Bounds on the spin states of a ligand-bridged pair of ions of spin 1/2 and 3/2, with an extra electron

The cluster has five orbitals and seven electrons, with model parameters in eV:
- ion A: orbital d₁ at ε = 1; U = 4
- ligand L: orbital p at ε = −4; U = 4
- ion B: orbitals d₁, d₂ and d₃ at ε = −3.8; U = 4, J = 0.8
Each atom has Σ εᵢnᵢ + U Σ nᵢ↑nᵢ↓, plus Kanamori's (U − 5J/2)nᵢnⱼ − 2J Sᵢ·Sⱼ + J(c†ᵢ↑c†ᵢ↓cⱼ↓cⱼ↑ + h.c.) for each pair of its orbitals. The hopping −t Σσ (c†ᵢσ cⱼσ + h.c.) has t = 1.2 for A(d₁)–L(p) and B(d₁)–L(p).

E(S) is this finite model's lowest energy with total spin S, measured from −4.6 eV, the rounded minimum without hopping. Which spin is lowest, and how much of the Hilbert space does a proof need?

Bounds are rounded outwards (lower ones down, upper ones up, after a tiny safety margin that can shift even round values). Differences and percentages come from the printed numbers.

Write n(s) for an atom with n electrons and spin s. The atomic multiplets used below are
- A: 0(0) at 0; 1(1/2) at 1; 2(0) at 6
- L: 0(0) at 0; 1(1/2) at −4; 2(0) at −4
- B: 3(3/2) at −6.6; 3(1/2) at −4.2 and −2.6; 4(1) at −1.6; 4(0) at 0; 5(1/2) at 5

Sort the states of spin S into classes by the multiplet on each atom. If a state's parts have lengths xₖ, then ⟨H⟩ ≥ Σ fₖxₖ² − 2Σ τₖₗxₖxₗ, where fₖ is class k's atomic energy and τₖₗ, for l < k, is the norm of the hopping between two classes. So this comparison matrix's lowest eigenvalue bounds E(S) from below. H also conserves the parity of the electron count in each of {A(d₁), L(p), B(d₁)}, B(d₂) and B(d₃), so each parity sector can have its own matrix, and E(S) is at least the least of their bounds. Numerically a lowest state lies in (even, odd, even) for S = 1/2 and (odd, odd, odd) for S = 3/2. There the matrix has nine classes for S = 1/2 and three classes for S = 3/2.

class | A L B | f | τ to earlier rows, S = 1/2 | τ to earlier rows, S = 3/2 | x² at the bound, S = 1/2 | true weight
1 | 1(1/2) 2(0) 4(1) | 0 | – | – | 0.864 | 0.893
2 | 2(0) 2(0) 3(3/2) | 0 | no such state | – | – | –
3 | 1(1/2) 2(0) 4(0) | 1.6 | – | no such state | 0.018 | 0.0004
4 | 2(0) 2(0) 3(1/2) | 2.4 | – | no such state | 0.008 | 0.008
5 | 2(0) 2(0) 3(1/2) | 4 | – | no such state | 0.004 | 0.004
6 | 2(0) 1(1/2) 4(1) | 5 | 1.20 to 1, 1.04 to 4, 1.04 to 5 | 1.20 to 1, 1.20 to 2 | 0.058 | 0.059
7 | 0(0) 2(0) 5(1/2) | 5.6 | – | no such state | 0.003 | 0.002
8 | 1(1/2) 1(1/2) 5(1/2) | 6.6 | 1.20 to 1, 1.20 to 3, 1.70 to 7 | no such state | 0.041 | 0.031
9 | 2(0) 1(1/2) 4(0) | 6.6 | 1.20 to 3, 0.600 to 4, 0.600 to 5 | no such state | 0.002 | 0.0004
10 | 2(0) 0(0) 5(1/2) | 15.6 | 1.47 to 6, 1.70 to 8, 0.849 to 9 | no such state | 0.002 | 0.002

With their entries unrounded, the matrices' lowest eigenvalues are at least −0.572 and −0.522. Next, keep all states below a cut in f. Alone they give an upper bound. Keeping their coupling to the rest, whose own block is replaced by floors from its comparison matrix, gives a lower bound. For S = 1/2 the cuts keep 3, 13, 23, 35 and 39 of 40 states. The last row is a verified diagonalization, and the others took 0.1 s in all.

method | E(1/2) | E(3/2)
classes by charge alone | ≥ −0.770 | ≥ −0.630
classes by multiplet | ≥ −0.619 | ≥ −0.630
classes by multiplet and parity | ≥ −0.572 | ≥ −0.522
cut at 1 eV | [−0.572, 0.001] | [−0.522, 0.001]
cut at 3 eV | [−0.572, 0.001] | [−0.522, 0.001]
cut at 6 eV | [−0.537, −0.309] | [−0.522, −0.521]
cut at 10 eV | [−0.534, −0.508] | [−0.522, −0.521]
cut at 16 eV | [−0.534, −0.533] | [−0.522, −0.521]
all states | [−0.5332, −0.5331] | [−0.5216, −0.5215]

For S = 1/2 the multiplet bound in the sector shown misses the last row's upper end by 0.0389 eV, or 7.3% of |E(1/2)|, which measures the gain from hopping. Making the true state's couplings between classes all negative changes nothing, so the slack comes from its parts not attaining the norms and floors. The ground state is a doublet, and the quartet is 11.5 to 11.7 meV higher. Given its upper bound, the rows down to classes by multiplet and parity already exclude the other spin shown.

With every hopping scaled, the bound by multiplet and parity and a numerical eigenvector give these brackets.

factor | E(1/2) | E(3/2) | width/|E(1/2)|
0.25 | [−0.03192, −0.03176] | [−0.03575, −0.03574] | 0.50%
0.5 | [−0.1310, −0.1285] | [−0.14008, −0.14007] | 1.9%
1.5 | [−1.396, −1.242] | [−1.06792, −1.06791] | 12%
2 | [−2.556, −2.236] | [−1.71545, −1.71544] | 14%